Ground-state phase diagram of the Ising model on the bcc lattice

The infinite bcc lattice consists of the integer points (x, y, z) with all three coordinates even or all odd, with metric R² = x² + y² + z². Each site has a spin σ = ±1, and H = Σ J σᵢσⱼ − Σ h σᵢ, counting each pair once, with couplings labelled by symmetry class.

class | R² | example | pairs per site
1 | 3 | (0,0,0) to (1,1,1) | 4
2 | 4 | (0,0,0) to (2,0,0) | 3

Bound the ground-state energy per site, E₀, for all real J₁, J₂ and h.

With spatial averages M = ⟨σ⟩ and C = ⟨σᵢσⱼ⟩, the energy per site is E = −hM + 4J₁C₁ + 3J₂C₂. An inequality that holds in every state of a small cluster can be averaged over all the cluster's symmetry images. That makes it a linear constraint on these moments in any configuration, periodic or not. Below, a, b, c, … are the values on a cluster's sites, in order, and brackets give the classes of their pairs. A star marks the image under reversal of all spins.

On the pair a (0,0,0), b (2,0,0) [in class 2], L₁ = ⟨(1−a)(1−b)⟩ = 1 − 2M + C₂ ≥ 0.
On (0,0,0), (1,1,1) [in class 1], L₂ = ⟨(1−a)(1−b)⟩ = 1 − 2M + C₁ ≥ 0.
On the triangle a (0,0,0), b (2,0,0), c (1,1,1) [ac, bc in class 1; ab in 2], ⟨(a+b−c)²⟩ = 3 − 4C₁ + 2C₂ ≥ 1, as the sum is odd, so L₃ = 1 − 2C₁ + C₂ ≥ 0.
On the tetrahedron a (0,0,0), b (2,0,0), c (1,−1,1), d (1,1,1) [ac, ad, bc, bd in 1; ab, cd in 2], ⟨(a+b+c+d−1)²⟩ = 5 − 8M + 8C₁ + 4C₂ ≥ 1, so L₄ = 1 − 2M + 2C₁ + C₂ ≥ 0.

These and their starred images, with the obvious 1 − C₂ ≥ 0, enclose a polytope with 6 vertices, listed here up to reversal. As E is linear, its least value at a vertex bounds E₀ from below.

vertex | k with Lₖ = 0 | M | C₁ | C₂ | E
I | 1, 2, 3 | 1 | 1 | 1 | 4J₁ + 3J₂ − h
II | 2, 2*, 4, 4* | 0 | −1 | 1 | 3J₂ − 4J₁
III | 1, 2, 4 | 1/2 | 0 | 0 | −h/2
IV | 1, 1*, 3, 4, 4* | 0 | 0 | −1 | −3J₂

Periodic structures realize these:
I: σ = +1 everywhere.
II: σ = −1 only where x ≡ 0 mod 2 (2-site cell, B2 order).
III: σ = −1 only where x + y + z ≡ 0 mod 4 (4-site cell, D0₃ order).
IV: σ = −1 only where x + y + z ≡ 0, 1 mod 4 (4-site cell, B32 order).

As all 6 are realized, the bound is always exact. A realized vertex is a ground state wherever no adjacent vertex (in brackets) is lower:
I: h ≥ 0 (I*), h ≥ 8J₁ (II), h ≥ 8J₁ + 6J₂ (III), h ≥ 4J₁ + 6J₂ (IV).
II: 8J₁ ≥ h (I), 8J₁ + h ≥ 0 (I*), 8J₁ ≥ 6J₂ + h (III), 8J₁ + h ≥ 6J₂ (III*), 2J₁ ≥ 3J₂ (IV).
III: 8J₁ + 6J₂ ≥ h (I), 6J₂ + h ≥ 8J₁ (II), h ≥ 6J₂ (IV).
IV: 4J₁ + 6J₂ ≥ h (I), 4J₁ + 6J₂ + h ≥ 0 (I*), 3J₂ ≥ 2J₁ (II), 6J₂ ≥ h (III), 6J₂ + h ≥ 0 (III*).

The last table starts from the box in which each moment has its own range, and admits the Lₖ by cluster size. It counts the region's vertices and those that a structure realizes. The searches whose results were kept took under 0.01 s, with candidate clusters and inequalities already listed.

inequalities | vertices | realized | relative volume
none | 8 | 2 | 4.80
up to 2 sites | 5 | 3 | 1.60
up to 3 sites | 5 | 4 | 1.20
up to 4 sites | 6 | 6 | 1.00